The one-dimensional soft-Coulomb model of H₅²⁺

Three electrons on a continuous line repel by w(r) = 1/√(r² + 1), in atomic units. Fixed nuclei of charges 1, 1, 1, 1 and 1 at x = −3, −1.5, 0, 1.5 and 3 attract each with v(x) = −1/√((x + 3)² + 1) − 1/√((x + 1.5)² + 1) − 1/√(x² + 1) − 1/√((x − 1.5)² + 1) − 1/√((x − 3)² + 1). E is the lowest doublet. Nuclear repulsion is not included.

Bounds, including those on v and orbital energies, are rounded outwards (lower ones down, upper ones up). Gaps come from the printed numbers.

Cutting the line at ±9 with Neumann conditions can only lower E, and v ≥ −0.585 outside. With one, two or three electrons out there, their repulsion dropped and the rest bounded as below, the energy is at least −4.556 − 0.585 = −5.141, −2.564 − 2 × 0.585 = −3.734 or −3 × 0.585 = −1.755. So a lower bound for |x| < 9 holds on the whole line, up to −5.141.

At the nuclei, v(0) = −1/√10 − 1/√3.25 − 1 − 1/√3.25 − 1/√10 = −2.742, v(1.5) = −1/√21.25 − 1/√10 − 1/√3.25 − 1 − 1/√3.25 = −2.643 and v(3) = −1/√37 − 1/√21.25 − 1/√10 − 1/√3.25 − 1 = −2.252. Inside the cuts, orbitals 1 to 5 have energies of at least −2.564, −2.236, −1.875, −1.499, −1.149. Dropping w gives E ≥ −2 × 2.564 − 2.236 = −7.364.

A preliminary trial state gives E ≤ −5.94. Bazley's inequality w ≥ P[P(w + c)⁻¹P]⁻¹P − c holds for any projection P and shift c > 0. If P keeps the orbital products with energy under the cutoff −5.94 + 3c, all others stay at or above −5.94, and a finite matrix gives the bound. Projected singly, the pairs in the orbitals (1,1,2), even or odd under exchange, would trade means for harmonic means:
pair | number | ⟨w⟩ | 1/⟨1/(w + 0.2)⟩ − 0.2
(1,1) even | 1 | 0.649 | 0.578
(1,2) odd | 1.5 | 0.525 − 0.138 ≈ 0.387 | 0.354
(1,2) even | 0.5 | 0.525 + 0.138 ≈ 0.663 | 0.594
First order is about −7.364 + 0.649 + 1.5 × 0.387 + 0.5 × 0.663 ≈ −5.803. The cutoff −5.34 keeps 35 doublets and gives −5.954. The best trial state's main configurations in the first eight orbitals have these uncertified weights.
orbitals | energy | in that matrix's lowest state | in the best trial state
(1,1,2) | −2 × 2.564 − 2.236 = −7.364 | 0.8217 | 0.8106
(1,2,3) | −2.564 − 2.236 − 1.875 = −6.675 | 0.1198 | 0.1244
(1,1,4) | −2 × 2.564 − 1.499 = −6.627 | 0.0511 | 0.0535
(1,3,4) | −2.564 − 1.875 − 1.499 = −5.938 | 0.0026 | 0.0031
(2,3,3) | −2.236 − 2 × 1.875 = −5.986 | 0.0025 | 0.0030
(2,2,4) | −2 × 2.236 − 1.499 = −5.971 | 0.0012 | 0.0014
(1,2,5) | −2.564 − 2.236 − 1.149 = −5.949 | 0.0010 | 0.0013
all others | – | 0.0001 | 0.0027

Rayleigh–Ritz with walls at ±9 gives upper bounds, and gaps are relative to w's effect, 1.42.
c | cutoff | Neumann states | lower | upper | gap | time
0.2 | −5.34 | 35 | −5.954 | −5.942 | 0.85% | 30 ms
0.5 | −4.44 | 98 | −5.9489 | −5.9465 | 0.17% | 40 ms
1 | −2.94 | 314 | −5.94774 | −5.94716 | 0.041% | 70 ms
2 | 0.06 | 1119 | −5.947370 | −5.947293 | 0.0054% | 0.53 s
So −5.947370 ≤ E ≤ −5.947293. Removing electrons in turn (the least spin is lowest, by Lieb–Mattis) leaves H₅³⁺ in [−4.55567, −4.55566], costing 1.391623 to 1.391710, then H₅⁴⁺ in [−2.56312, −2.56311], costing 1.99254 to 1.99256.

Moving the five nuclei gives:
spacings | nuclear repulsion | that plus E
0.5, 0.5, 0.5, 0.5 | 4w(0.5) + 3w(1) + 2w(1.5) + w(2) = 7.2556 | [−0.81857, −0.81821]
1, 1, 1, 1 | 4w(1) + 3w(2) + 2w(3) + w(4) = 5.0451 | [−1.85685, −1.85644]
1.5, 1.5, 1.5, 1.5 | 4w(1.5) + 3w(3) + 2w(4.5) + w(6) = 3.76574399 | [−2.181627, −2.181549]
2, 2, 2, 2 | 4w(2) + 3w(4) + 2w(6) + w(8) = 2.9693 | [−2.26514, −2.26483]
3, 3, 3, 3 | 4w(3) + 3w(6) + 2w(9) + w(12) = 2.0620 | [−2.22102, −2.22085]
So along this path the total has a local minimum between (1.5, 1.5, 1.5, 1.5) and (3, 3, 3, 3).